Random isotopes in a harmonic triangular lattice: the zero-point energy

Atoms of mass 1 on the infinite triangular lattice have one displacement x each. A site has 6 neighbours. A bond costs ½K(x_i − x_j)², with K = 1, and each site has a tether 2x². Independently, with probability 1/2, each atom has its mass multiplied by 2.
Bound the quantum ground-state energy per atom, e, with ħ = 1.

Bounds and ranges, including those in percent, are rounded outwards (lower ends down, upper ends up). Gaps and other percentages come from the printed bounds.

Let ξ = 1 or 1/2 be the factor on an atom's inverse mass, so that ξ_k = ⟨ξᵏ⟩ = 3/4, 5/8, 9/16, 17/32, 33/64. With D the force-constant matrix in mass-weighted coordinates, e = ½ tr √D per atom. This is 1.567270 to 1.567271 if every ξ = 1, and 1.108227 to 1.108228 if every ξ = 1/2. It is jointly concave in the ξ's and, as a trace norm, jointly convex in their square roots. By Jensen's inequality, the uniform crystal with ξ = 3/4 gives e ≤ 1.3573, and that with ξ = 0.7285 ≤ ⟨√ξ⟩² gives e ≥ 1.3376. The latter is also the energy of two pure domains, up to rounding.

At most μ₀ = 1 mode per atom can have ω > 0. The moments μ_k = tr Dᵏ per atom are sums over closed walks on the atoms. Staying has the weight 10/m, and stepping along a bond −K/m. Using one atom j times brings a factor ξ_j:
μ₁ = 10ξ₁ = 15/2
μ₂ = 100ξ₂ + 6ξ₁² = 527/8
μ₃ = 1000ξ₃ + 180ξ₁ξ₂ − 12ξ₁³ = 10269/16
μ₄ = 10000ξ₄ + 2400ξ₁ξ₃ + 1206ξ₂² − 420ξ₁²ξ₂ + 24ξ₁⁴ = 212993/32
μ₅ = 100000ξ₅ + 30000ξ₁ξ₄ + 30300ξ₂ξ₃ − 4500ξ₁²ξ₃ − 4560ξ₁ξ₂² + 960ξ₁³ξ₂ − 60ξ₁⁵ = 18341655/256

Now 2e sums ω over the modes, and μ_k sums ω²ᵏ. By Hölder's inequality, e ≤ ½√(μ₀μ₁) ≤ 1.3694 and e ≥ ½√(μ₁³/μ₂) ≥ 1.2653. Polynomials that are nonnegative for ω ≥ 0 and have no odd power beyond ω, summed over the modes, do better:
(ω − 2)²(ω − 3)²(ω² + 10ω + 31) = ω⁶ − 32ω⁴ + 583ω² − 1500ω + 1116 ≥ 0, so 3000e ≤ 1116μ₀ + 583μ₁ − 32μ₂ + μ₃, or e ≤ 1.3408.
ω(ω − 3)⁴(ω³ + 12ω² + 52.2ω + 86.4) = ω⁸ − 37.8ω⁶ + 567ω⁴ − 5103ω² + 6998.4ω ≥ 0, so 13996.8e ≥ 5103μ₁ − 567μ₂ + 37.8μ₃ − μ₄, or e ≥ 1.3235.

Such polynomials with n double roots need the moments up to μ_2n, and the best roots are Gauss nodes. The moments are exact, from an expansion in the fluctuations of ξ with the listed number of terms.
n | μ_2n/μ_(2n−1) | terms | e ≥ | e ≤ | gap/upper bound | seconds from n − 1 to n
2 | 10.4 | 374 | 1.3318 | 1.3391 | 0.55% | 0.003
3 | 11.0 | 2840 | 1.33700 | 1.33805 | 0.078% | 0.007
4 | 11.3 | 19132 | 1.337827 | 1.337947 | 0.0090% | 0.03
5 | 11.5 | 121706 | 1.337920 | 1.337939 | 0.0014% | 0.2
6 | 11.6 | 751862 | 1.337935 | 1.337938 | 0.00022% | 2
In all, 1.337935 ≤ e ≤ 1.337938.

The random mixture lies 0.013% to 0.015% above two pure domains, so zero-point motion strictly favours demixing. At other probabilities, with n = 5:
probability | μ₁ | μ₂ | e ≥ | e ≤ | excess over domains
0.1 | 9.5 | 97.915 | 1.521430 | 1.521435 | 0.004% to 0.005%
0.25 | 8.75 | 85.84375 | 1.452643 | 1.452653 | 0.009% to 0.010%
0.75 | 6.25 | 46.09375 | 1.223106 | 1.223130 | 0.009% to 0.012%
0.9 | 5.5 | 34.315 | 1.154183 | 1.154200 | 0.004% to 0.006%